Temple's bound as a function of the coupling for a linear rotor in an axial field

(a) A linear rotor has H = L² + V with V = gP and P = −4 cos θ − cos³θ, in units of its rotational constant. E₀ is its lowest energy with L_z = 1. Enclose E₀ by explicit functions of a small g ≥ 0.
(b) As in (a), with P = −2 cos θ − cos³θ.

Bounds are rounded outwards (lower ones down, upper ones up). Percentage gaps come from the rounded numbers as printed.

(a) Writing ψ = f(θ) sin θ e^(iϕ) turns H into −∇² + V on f, where ∇²f = f″ + 3f′ cot θ, with weight sin³θ, and V gains the constant 2. Put c = cos θ ∈ [−1, 1].

At g = 0, φ = 1 has energy 2 and the next level is 6. As
  P + 5 = −c³ − 4c + 5 = (1 − c)[(c + 1/2)² + 19/4] ≥ 0
the next level stays at or above 6 − 5g. Averaging over the normalized measure, ⟨cⁿ⁺²⟩/⟨cⁿ⟩ = (n + 1)/(n + 5) and odd moments vanish, so ⟨c²⟩ = 1/5, ⟨c⁴⟩ = 3/35, ⟨c⁶⟩ = 1/21, ⟨c⁸⟩ = 1/33, ⟨c¹⁰⟩ = 3/143 and ⟨c¹²⟩ = 1/65. Then
  ⟨P⟩ = ⟨−c³ − 4c⟩ = 0
  ⟨P²⟩ = ⟨c⁶ + 8c⁴ + 16c²⟩ = 1/21 + 24/35 + 16/5 = 59/15
so for g < 4/5, Temple's inequality puts E₀ between η = 2 and η − (59/15)g²/(4 − 5g).

The state f = (1 + gh)φ with h = c³/18 + 13c/12 has ⟨h⟩ = 0 and cancels the first order, leaving (H − η)f = g²Rφ with R = Ph = −c⁶/18 − 47c⁴/36 − 13c²/3. Here
  ⟨h²⟩ = ⟨c⁶/324 + 13c⁴/108 + 169c²/144⟩ = 1/6804 + 13/1260 + 169/720 = 6673/27216
  ⟨R⟩ = ⟨−c⁶/18 − 47c⁴/36 − 13c²/3⟩ = −1/378 − 47/420 − 13/15 = −3709/3780
  ⟨hR⟩ = ⟨−c⁹/324 − 43c⁷/324 − 715c⁵/432 − 169c³/36⟩ = 0
  ⟨R²⟩ = ⟨c¹²/324 + 47c¹⁰/324 + 2833c⁸/1296 + 611c⁶/54 + 169c⁴/9⟩ = 1/21060 + 47/15444 + 2833/42768 + 611/1134 + 169/105 = 43154351/19459440
So the squared norm is N = 1 + 6673g²/27216, and the form of H − η is q = −3709g²/3780. With Δ = 4 − 5g, Temple's inequality reads (Δq − g⁴⟨R²⟩)/(ΔN − q) ≤ E₀ − η ≤ q/N while ΔN > q, that is
  (−3709g²/945 + 3709g³/756 − 43154351g⁴/19459440)/(4 − 5g + 33373g²/17010 − 33365g³/27216) ≤ E₀ − η ≤ (−3709g²/3780)/(1 + 6673g²/27216)
Both sides start with the second-order term −3709g²/3780.

At three couplings, the last bounds on E₀ and their gap as a share of the second-order term are
g | lower | upper | numerical (uncertified) | size of that term | gap
1/13 | 1.9941902 | 1.9942024 | 1.9941980 | 0.00581 | 0.21%
1/5 | 1.96047 | 1.96114 | 1.96093 | 0.0392 | 1.7%
1/3 | 1.8875 | 1.8939 | 1.8924 | 0.109 | 5.9%

(b) At g = 0, φ = 1 has energy 2 and the next level is 6. As
  P + 3 = −c³ − 2c + 3 = (1 − c)[(c + 1/2)² + 11/4] ≥ 0
the next level stays at or above 6 − 3g. Averaging over the normalized measure, ⟨cⁿ⁺²⟩/⟨cⁿ⟩ = (n + 1)/(n + 5) and odd moments vanish, so ⟨c²⟩ = 1/5, ⟨c⁴⟩ = 3/35, ⟨c⁶⟩ = 1/21, ⟨c⁸⟩ = 1/33, ⟨c¹⁰⟩ = 3/143 and ⟨c¹²⟩ = 1/65. Then
  ⟨P⟩ = ⟨−c³ − 2c⟩ = 0
  ⟨P²⟩ = ⟨c⁶ + 4c⁴ + 4c²⟩ = 1/21 + 12/35 + 4/5 = 25/21
so for g < 4/3, Temple's inequality puts E₀ between η = 2 and η − (25/21)g²/(4 − 3g).

The state f = (1 + gh)φ with h = c³/18 + 7c/12 has ⟨h⟩ = 0 and cancels the first order, leaving (H − η)f = g²Rφ with R = Ph = −c⁶/18 − 25c⁴/36 − 7c²/6. Here
  ⟨h²⟩ = ⟨c⁶/324 + 7c⁴/108 + 49c²/144⟩ = 1/6804 + 1/180 + 49/720 = 10037/136080
  ⟨R⟩ = ⟨−c⁶/18 − 25c⁴/36 − 7c²/6⟩ = −1/378 − 5/84 − 7/30 = −1117/3780
  ⟨hR⟩ = ⟨−c⁹/324 − 23c⁷/324 − 203c⁵/432 − 49c³/72⟩ = 0
  ⟨R²⟩ = ⟨c¹²/324 + 25c¹⁰/324 + 793c⁸/1296 + 175c⁶/108 + 49c⁴/36⟩ = 1/21060 + 25/15444 + 793/42768 + 25/324 + 7/60 = 54091/252720
So the squared norm is N = 1 + 10037g²/136080, and the form of H − η is q = −1117g²/3780. With Δ = 4 − 3g, Temple's inequality reads (Δq − g⁴⟨R²⟩)/(ΔN − q) ≤ E₀ − η ≤ q/N while ΔN > q, that is
  (−1117g²/945 + 1117g³/1260 − 54091g⁴/252720)/(4 − 3g + 287g²/486 − 10037g³/45360) ≤ E₀ − η ≤ (−1117g²/3780)/(1 + 10037g²/136080)
Both sides start with the second-order term −1117g²/3780.

At three couplings, the last bounds on E₀ and their gap as a share of the second-order term are
g | lower | upper | numerical (uncertified) | size of that term | gap
1/8 | 1.9953795 | 1.9953881 | 1.9953850 | 0.00462 | 0.19%
1/3 | 1.96691 | 1.96744 | 1.96728 | 0.0328 | 1.6%
2/3 | 1.8611 | 1.8729 | 1.8704 | 0.131 | 9.0%